Casimir inequalities for a spin-(1, 1, 1, ½) Heisenberg strip with four sites, one triangle, one square and one pendant spin per cell

Each cell n ∈ ℤ has spins aₙ, bₙ, cₙ and dₙ of lengths 1, 1, 1 and ½ (ħ = 1), and

H = Σₙ [aₙ·bₙ + aₙ·cₙ + bₙ·cₙ + aₙ·aₙ₊₁ + bₙ·bₙ₊₁ + cₙ·dₙ].

Bound the ground-state energy per cell, e, in exact rationals by adding angular momenta.

Bounds are rounded outwards (lower ones down, upper ones up), but a fraction's decimal after ≈ is rounded to the nearest. The gap and percentages come from the printed bounds, and the one after “at most” is rounded up.

Averaged over n, let x = ⟨aₙ·bₙ⟩, y = ⟨aₙ·cₙ + bₙ·cₙ⟩/2, z = ⟨aₙ·aₙ₊₁ + bₙ·bₙ₊₁⟩/2 and u = ⟨cₙ·dₙ⟩, so that e = x + 2y + 2z + u. A block here is two groups of spins, with one coupling inside each and one between them. The pairs in a group of total length A add up to [A(A + 1) − Σs(s + 1)]/2, and groups of lengths A ≥ B have a scalar product in [−B(A + 1), AB]. A block's lowest level, averaged over its images under the lattice's symmetries, is a linear inequality on the means, and a linear program combines these.

Single bonds give x ≥ −2, y ≥ −2, z ≥ −2 and u ≥ −1, so e ≥ −2 − 4 − 4 − 1 = −11.

Blocks of three spins:
- (a₁ + b₁ + c₁)² ≥ 0 puts its three pairs' sum at or above (0 − 3×2)/2, so x + 2y ≥ −3 (the last optimum had −6).
- a₂·(a₁ + a₃) ≥ −1×(2 + 1), so z ≥ −3/2 (was −2).
Then e = (x + 2y) + 2z + u ≥ −3 − 3 − 1 = −7. An optimal point is x = −1, y = −1, z = −3/2, u = −1. Such blocks of four, five or six gain nothing in x, y, z and u alone.

Bring in the uncoupled p = ⟨aₙ·dₙ + bₙ·dₙ⟩/2, which must cancel in the end:
- (a₁ + b₁ + c₁ + d₁)² ≥ 3/4 (spin ½ or more) puts its six pairs' sum at or above (3/4 − 3×2 − 3/4)/2, so x + 2y + u + 2p ≥ −3.
- With a₁ + b₁ + d₁ of length ½, 3/2 or 5/2, 5 c₁·(a₁ + b₁ + d₁) + 2 (a₁·b₁ + a₁·d₁ + b₁·d₁) is at least −5 − 4 = −9, −25/2 − 1 = −27/2 or −35/2 + 4 = −27/2, so 2x + 10y + 5u + 4p ≥ −27/2.
- With a₁ + b₁ of length 0, 1 or 2, −2 d₁·(a₁ + b₁) + a₁·b₁ is at least 0 − 2 = −2, −1 − 1 = −2 or −2 + 1 = −1, so x − 4p ≥ −2.
Then e = (4/9)(x + 2y + u + 2p) + (1/9)(2x + 10y + 5u + 4p) + (1/3)(x − 4p) + 2z ≥ −4/3 − 3/2 − 2/3 − 3 = −13/2 = −6.5. An optimal point is x = −1, y = −3/4, z = −3/2, u = −1, p = 1/4.

Bring in the uncoupled q = ⟨aₙ·cₙ₊₁ + bₙ·cₙ₊₁ + cₙ·aₙ₊₁ + cₙ·bₙ₊₁⟩/4, r = ⟨aₙ·bₙ₊₁ + bₙ·aₙ₊₁⟩/2 and t = ⟨aₙ·aₙ₊₂ + bₙ·bₙ₊₂⟩/2, which must cancel in the end:
- With a₁ + b₂ + c₂ + a₃ of length 0, 1, 2, 3 or 4, 4 a₂·(a₁ + b₂ + c₂ + a₃) + a₁·b₂ + a₁·c₂ + a₁·a₃ + b₂·c₂ + b₂·a₃ + c₂·a₃ is at least −4, −11, −13, −14 or −14, so 4x + 5y + 8z + 2q + 2r + t ≥ −14.
- With a₁ + b₁ of length 0, 1 or 2, −4 d₁·(a₁ + b₁) + a₁·b₁ is at least 0 − 2 = −2, −2 − 1 = −3 or −4 + 1 = −3, so x − 8p ≥ −3.
- With a₂ + b₂ of length 0, 1 or 2, −2 c₁·(a₂ + b₂) + a₂·b₂ is at least 0 − 2 = −2, −2 − 1 = −3 or −4 + 1 = −3, so x − 4q ≥ −3.
- With a₁ + c₂ + a₃ of length 0, 1, 2 or 3, 3 a₂·(a₁ + c₂ + a₃) + a₁·c₂ + a₁·a₃ + c₂·a₃ is at least 0 − 3 = −3, −6 − 2 = −8, −9 + 0 = −9 or −12 + 3 = −9, so 3y + 6z + 2q + t ≥ −9.
- With b₁ + c₁ of length 0, 1 or 2, −2 a₂·(b₁ + c₁) + b₁·c₁ is at least 0 − 2 = −2, −2 − 1 = −3 or −4 + 1 = −3, so y − 2q − 2r ≥ −3.
- a₁·a₃ ≤ 1×1, so t ≤ 1.
Then e = (7/34)(4x + 5y + 8z + 2q + 2r + t) + (1/17)(2x + 10y + 5u + 4p) + (1/34)(x − 8p) + (1/34)(x − 4q) + (1/17)(3y + 6z + 2q + t) + (7/34)(y − 2q − 2r) + (12/17)u − (9/34)t ≥ −49/17 − 27/34 − 3/34 − 3/34 − 9/17 − 21/34 − 12/17 − 9/34 = −203/34 ≈ −5.9706. An optimal point is x = −4/17, y = −16/17, z = −97/68, u = −1, p = 47/136, q = 47/68, r = 23/68, t = 1.

All two-group blocks of up to six among nine consecutive spins (ordered a₁, b₁, c₁, d₁, a₂, …), with 18 unknowns, give e ≥ −5.9211 from 15 inequalities, a separate certificate that is not printed. The uncoupled p, q, r and t were picked with hindsight, by trying subsets of the means in this program's certificate.

From above, take products of blocks in which two groups at full length are coupled to their least total spin. The projection theorem gives the moments, and a bond between blocks has their product. Periods of 1 and 2 cells were searched.
- Single spins, repeated every two cells: point a₁, c₁, b₂, c₂ up and b₁, d₁, a₂, d₂ down. Then x = −1, y = (−2×1 + 2×1)/4 = 0, z = −1 and u = −1/2, so e ≤ −7/2 = −3.5.
- Pairs, repeated every two cells: couple c₁ with d₁ to total spin ½, pointing up, so that ⟨c₁·d₁⟩ = −1, ⟨cᶻ₁⟩ = 2/3 and ⟨dᶻ₁⟩ = −1/6; likewise c₂ with d₂, pointing up; point a₁, b₂ up and b₁, a₂ down. Then x = −1, y = (−2×2/3 + 2×2/3)/4 = 0, z = −1 and u = −1, so e ≤ −4.
- Up to five spins, repeated every two cells: couple b₁ + d₁ (spin 3/2) with c₁ to total spin ½, pointing down, so that ⟨b₁·c₁⟩ = −5/3, ⟨c₁·d₁⟩ = −5/6, ⟨bᶻ₁⟩ = −5/9, ⟨dᶻ₁⟩ = −5/18 and ⟨cᶻ₁⟩ = 1/3; likewise b₂ + d₂ with c₂, pointing up; point a₁ up and a₂ down. Then x = −5/9, y = (−2×5/3 + 2×1/3)/4 = −2/3, z = (−2×1 − 2×25/81)/4 = −53/81 and u = −5/6, so e ≤ −653/162 ≈ −4.0309.

Numerically, weighted clusters of 9 spins certify e ≥ −5.927 (0.2 s for the best cluster tried), and a matrix-product state of bond dimension 32 certifies e ≤ −5.245 (1 s). The gap between the rational bounds −5.9211 (from all two-group blocks) and −653/162 is 1.89, about 36% of |e| ≈ 5.245. By the numerical bounds, the rational lower bound's own error is at most 36% of that gap.

The matrix-product state has x = −0.643, y = −0.635, z = −1.201, u = −0.931, p = 0.225, q = 0.369, r = 0.471 and t = 0.742 (uncertified). Its excess over −203/34, which includes its own error, is the sum of each inequality's slack times its multiplier:

inequality | slack | multiplier | product
4x + 5y + 8z + 2q + 2r + t ≥ −14 | 1.067 | 7/34 | 0.220
2x + 10y + 5u + 4p ≥ −27/2 | 2.109 | 1/17 | 0.124
x − 8p ≥ −3 | 0.557 | 1/34 | 0.016
x − 4q ≥ −3 | 0.881 | 1/34 | 0.026
3y + 6z + 2q + t ≥ −9 | 1.369 | 1/17 | 0.081
y − 2q − 2r ≥ −3 | 0.685 | 7/34 | 0.141
u ≥ −1 | 0.069 | 12/17 | 0.049
t ≤ 1 | 0.258 | 9/34 | 0.068

These products, from the rounded means, add up to 0.725.